Two qubits with antisymmetric exchange, and one mode with transverse coupling

With Pauli matrices X, Y, Z and an untruncated oscillator a, in units of a's quantum,
H = 0.25(Z₁ + Z₂) + 0.5(X₁Z₂ − Z₁X₂) + a†a + 0.5(X₁ − X₂)(a + a†).
Bound the ground energy E from below, by sums of squares and by constraints on the ground state's moments.

Bounds are rounded outwards (lower ones down, upper ones up). Gaps and percentages come from the printed numbers, unless stated otherwise.

H is real. A Ritz state with up to 10 quanta gives E ≤ −1.55605438, which is S ≈ 0.438 below the uncoupled level at −1.118. Dropping the square A†A with A = 0.5(X₁ − X₂) + a leaves −0.5 + 0.25(Z₁ + Z₂) + 0.5(X₁X₂ + X₁Z₂ − Z₁X₂), so E ≥ −1.7248, a gap of 0.39 S.

Any other squares A†A may be dropped too, if what remains acts on the qubits alone. Letting A combine a, a† and qubit operators of the same symmetry gives −1.5639, closing 95% of that gap. Further terms in A, the best pair first, with the runners-up in brackets:
X₁a and X₁a†: −1.5578, 99% closed (in their place, the pair with X₂a would reach about −1.5578 and that with X₁X₂a −1.5578).
iY₁X₂a and iY₁X₂a†: −1.55655, 99.7% closed (in their place, the pair with Z₁X₂a would reach about −1.55655 and that with Z₂a −1.55686).

Pruned and rounded, such a certificate is H = R + Σ Qᵢⱼvᵢ†vⱼ, with Q positive semidefinite and given by its lower triangle:
v = (X₁, iY₁, X₂, Z₂, X₁X₂, iX₁Y₂, iY₁X₂, Z₁X₂, a, a†),
Q = [0.294; −0.116, 0.084; −0.294, 0.118, 0.297; 0.048, −0.061, −0.05, 0.056; −0.035, 0.044, 0.036, −0.04, 0.03; 0.172, −0.123, −0.174, 0.09, −0.066, 0.183; 0.104, −0.074, −0.106, 0.054, −0.04, 0.11, 0.068; −0.079, 0.1, 0.082, −0.09, 0.066, −0.148, −0.09, 0.15; 0.43, −0.063, −0.429, −0.051, 0.037, 0.093, 0.056, 0.084, 0.949; 0.07, −0.063, −0.071, 0.051, −0.037, 0.093, 0.056, −0.084, 0, 0.051].
Expanding reproduces H's terms with oscillators, here up to adjoints:
X₁a: 0.43 + 0.07 = 0.5
X₂a: −0.429 − 0.071 = −0.5
a†a: 0.949 + 0.051 = 1
iY₁a: 0.063 − 0.063 = 0
Z₂a: −0.051 + 0.051 = 0
X₁X₂a: 0.037 − 0.037 = 0
iX₁Y₂a: −0.093 + 0.093 = 0
iY₁X₂a: −0.056 + 0.056 = 0
Z₁X₂a: 0.084 − 0.084 = 0
What remains is R = −1.213 + 0.108X₁ − 0.226Z₁ + 0.218X₂ + 0.118Z₂ + 0.208X₁X₂ + 0.056X₁Z₂ + 0.108Y₁Y₂ − 0.204Z₁X₂ − 0.22Z₁Z₂, whose lowest eigenvalue gives E ≥ −1.583. This short version closes 84% of the first gap.

Allowing every A that is linear in the oscillator is the same as minimizing ⟨H⟩ over moments of degree 2 with all ⟨A†A⟩ ≥ 0, and gives −1.55618. An eigenstate also has ⟨[H, O]⟩ = 0, which that optimum violates. Of the most violated cases, these four gain most, with shares from unrounded bounds:
[H, Y₁Y₂a] = −0.5i(Y₁Z₂ − Z₁Y₂) − 0.5i(X₁Y₂a + Y₁X₂a) − Y₁Y₂a − i(Y₁Z₂a² + Y₁Z₂a†a − Z₁Y₂a² − Z₁Y₂a†a) has the mean 0.0013. Imposed alone, it closes under 1% of what is left.
[H, Z₁Z₂a] = −0.5i(Y₁Z₂ − Z₁Y₂) − i(Y₁a − Y₂a) − Z₁Z₂a − i(Y₁Z₂a² + Y₁Z₂a†a − Z₁Y₂a² − Z₁Y₂a†a) has the mean 0.0013. Imposed alone, it closes under 1% of what is left.
[H, X₁a] = −0.5 + 0.5X₁X₂ − X₁a + 0.5iY₁a − iY₁X₂a has the mean 5.9e-4. Imposed alone, it closes under 1% of what is left.
[H, X₂a] = 0.5 − 0.5X₁X₂ − X₂a + 0.5iY₂a + iX₁Y₂a has the mean −5.9e-4. Imposed alone, it closes under 1% of what is left.
A ground state has ⟨O†[H, O]⟩ ≥ 0 as well, since O cannot lower its energy. One case limits the fourth moment:
O = a²: ⟨X₁a†²a − X₂a†²a + 2a†²a²⟩ ≤ 0.

In the table O runs over the products whose commutator fits the degree, and ⟨Oᵢ†[H, Oⱼ]⟩ is a positive matrix.
constraints | moments | lower bound | gap/S | time
degree 2: squares | 51 | −1.55618 | 2.9e-4 | 10 ms
and [H, O] | 51 | −1.556108 | 1.2e-4 | 10 ms
and O†[H, O] | 51 | −1.556104 | 1.1e-4 | 40 ms
degree 4: squares alone | 125 | −1.55618 | 2.9e-4 | 50 ms
and O†[H, O] for O = a² | 125 | −1.556086 | 7.2e-5 | 40 ms
and [H, O] | 125 | −1.556067 | 2.9e-5 | 40 ms
and O†[H, O] | 125 | −1.55605461* | 5.3e-7 | 0.2 s
*Proved, but the solver was too inaccurate to tell whether these constraints give more.
Squares of degree 4 alone gain nothing, as their quartic terms cannot cancel. The solver's residuals are bounded with the ground state's ‖aᵏψ‖ ≤ 1, which follows from taking those powers for O. Maximizing ⟨H⟩ under the last row's constraints gives E ≤ −1.5560541 with no trial state.

With ⟨H⟩ held below the Ritz bound, the sixth row encloses these moments of the equal mixture of ground states:
moment | first row's optimum (uncertified) | proved
⟨Z₁⟩ | −0.500 | [−0.5002, −0.5000]
⟨Z₂⟩ | −0.500 | [−0.5002, −0.5000]
⟨X₁Z₂⟩ | −0.648 | [−0.6483, −0.6481]
⟨Z₁X₂⟩ | 0.648 | [0.6481, 0.6483]
⟨X₁a⟩ | −0.607 | [−0.6068, −0.6067]
⟨X₂a⟩ | 0.607 | [0.6067, 0.6068]
⟨a²⟩ | 0.607 | [0.6067, 0.6068]
⟨a†a⟩ | 0.556 | [0.5555, 0.5558]